Is there a gap in a chain of 3 species with biased exchange?

Each site of an infinite chain has the states |0⟩, |1⟩, |2⟩, and H = Σhᵢ, where hᵢ acts on 2 consecutive sites as 2P₁ + 3P₂ + 2P₃ + (1/4)P₄, with orthogonal projectors on
P₁: |01⟩ − 4|10⟩
P₂: |02⟩ − 3|20⟩
P₃: 2|12⟩ − |21⟩
P₄: the span of |11⟩, |22⟩
Bound Δ, the infimum of the positive spectrum over all finite defects and domain walls between zero-energy states.

All bounds are rounded outwards (lower ones down, upper ones up). The percentage width comes from the printed bounds, as does the percentage after “at least”, which is rounded down.

The moves conserve the counts N(1) and N(2). Up to period 3, the repeating pattern on which no term acts is 0.

Upper bounds. H maps a finite defect in such patterns only to other shapes and positions of it, and any positive level among these is at least Δ (z is the Bloch phase per step, tried at ±1). A search of hundreds of defects for low levels gave these examples:
- …000 2 000… only hops, in steps of 1. On it 10H = 30 − 9z − 9z⁻¹. At z = 1 this is 6/5.
- …000 1 000… only hops, in steps of 1. On it 17H = 34 − 8z − 8z⁻¹. At z = 1 this is 18/17.

On 3 sites, h₁+h₂ splits the strings on which it acts into connected classes:
001 010 100: [[2,−8,0], [−8,34,−8], [0,−8,32]]/17, eigenvalues 0, 26/17, 42/17
002 020 200: [[3,−9,0], [−9,30,−9], [0,−9,27]]/10, eigenvalues 0, 21/10, 39/10
011 101 110: [[25,−32,0], [−32,136,−32], [0,−32,145]]/68, characteristic polynomial 4624x³ − 20808x² + 24697x − 4690, eigenvalues 0.233, 1.68, 2.59
012 021 102 120 201 210: [[292,−136,−80,0,0,0], [−136,119,0,0,−153,0], [−80,0,371,−153,0,0], [0,0,−153,731,0,−136], [0,−153,0,0,479,−80], [0,0,0,−136,−80,388]]/170, eigenvalues 0, 1.51, 1.79, 2.51, 3.32, …
022 202 220: [[11,−18,0], [−18,60,−18], [0,−18,59]]/20, characteristic polynomial 400x³ − 2600x² + 4201x − 813, eigenvalues 0.223, 2.27, 4.00
111 (and 1 more with this spectrum): 1/2
112 121 211 (and 1 more with this spectrum): [[37,−16,0], [−16,40,−16], [0,−16,13]]/20, characteristic polynomial 400x³ − 1800x² + 1969x − 322, eigenvalues 0.198, 1.41, 2.90

A short certificate, checked exactly, is M = 0.92{h₁,h₂} + 0.08{h₂,h₃} + {h₁,h₃} + ΣᵢΣ_P aᵢ(P) g(P) Pᵢ ≥ 0, where h = Σg(P) P:
projector | g | a₁, a₂, a₃ | g − Σa
P₁ | 2 | 0.8, 0.6, 0.07 | 0.53
P₂ | 3 | 1.8, 0.6, 0.07 | 0.53
P₃ | 2 | 0.5, 0.95, 0.02 | 0.53
P₄ | 1/4 | −0.4, 0.1, 0.02 | 0.53
The anticommutators have total weight 1 at each distance up to 2, as in H², and farther terms commute and have products ≥ 0. So the translates of M add up to at most H² − 0.53H, and Δ ≥ 0.53.

Lower bounds. Let εₘ be the least nonzero level of m consecutive terms with open ends. Terms more than 1 apart commute, so their products are ≥ 0, and ‖h‖ ≤ 3. Squaring the block and adding its translates, as Knabe did, then gives Δ ≥ (mεₘ − 3)/(m − 1), which no length below makes positive. More flexibly, a semidefinite program makes Σᵢⱼhᵢhⱼ/(m − |i − j|) − γΣhᵢ/m + Y⊗1 − 1⊗Y ≥ 0 on the block, where Y acts on the excited states of m − 1 terms, within each class of strings that they connect. Over all translates Y cancels and only distant products are missing, so H² ≥ γH and Δ ≥ γ.
m | largest matrix | εₘ ≥ | in the class of | unknowns in Y | γ | seconds
2 | 6 | 0.1976 | 112 | 5 | 0.151 | 0.05
3 | 12 | 0.1784 | 0122 | 47 | 1.011 | 0.09
4 | 30 | 0.1760 | 00122 | 339 | 1.05882 | 0.2
5 | 90 | 0.1757 | 000122 | – | not run | 0.06
6 | 210 | 0.1756 | 0000122 | – | not run | 0.4

What mattered at m = 4. Each version of that inequality is limited by a worst block state (uncertified), whose products at distance 0, 1, … add up to about the best γ, in units of its energy. With Y = 0 it has 1, 3, 86, 10% of its energy on successive terms, whereas Y forces equal shares.
version | % of its energy in the leading parts of h | products by distance | γ
Y = 0 | P₄: 94, P₃: 4, P₂: 2, the rest: <1 | 0.372, −0.251, 0.003, 0.0001 | 0.122
no products beyond distance 1 | P₃: 61, P₄: 39 | 1.323, −0.751 | 0.572
full | P₁: 100 | 2.000, −0.941, ≈0, ≈0 | 1.05882

So 1.05882 ≤ Δ ≤ 18/17, a width of under 0.001% of the upper bound. The level ε₆ ≤ 0.1757, with ≈0, ≈0, <1, 2, 89, 9% of its energy on successive terms, lies at least 83% below Δ: the ends put it inside the bulk gap.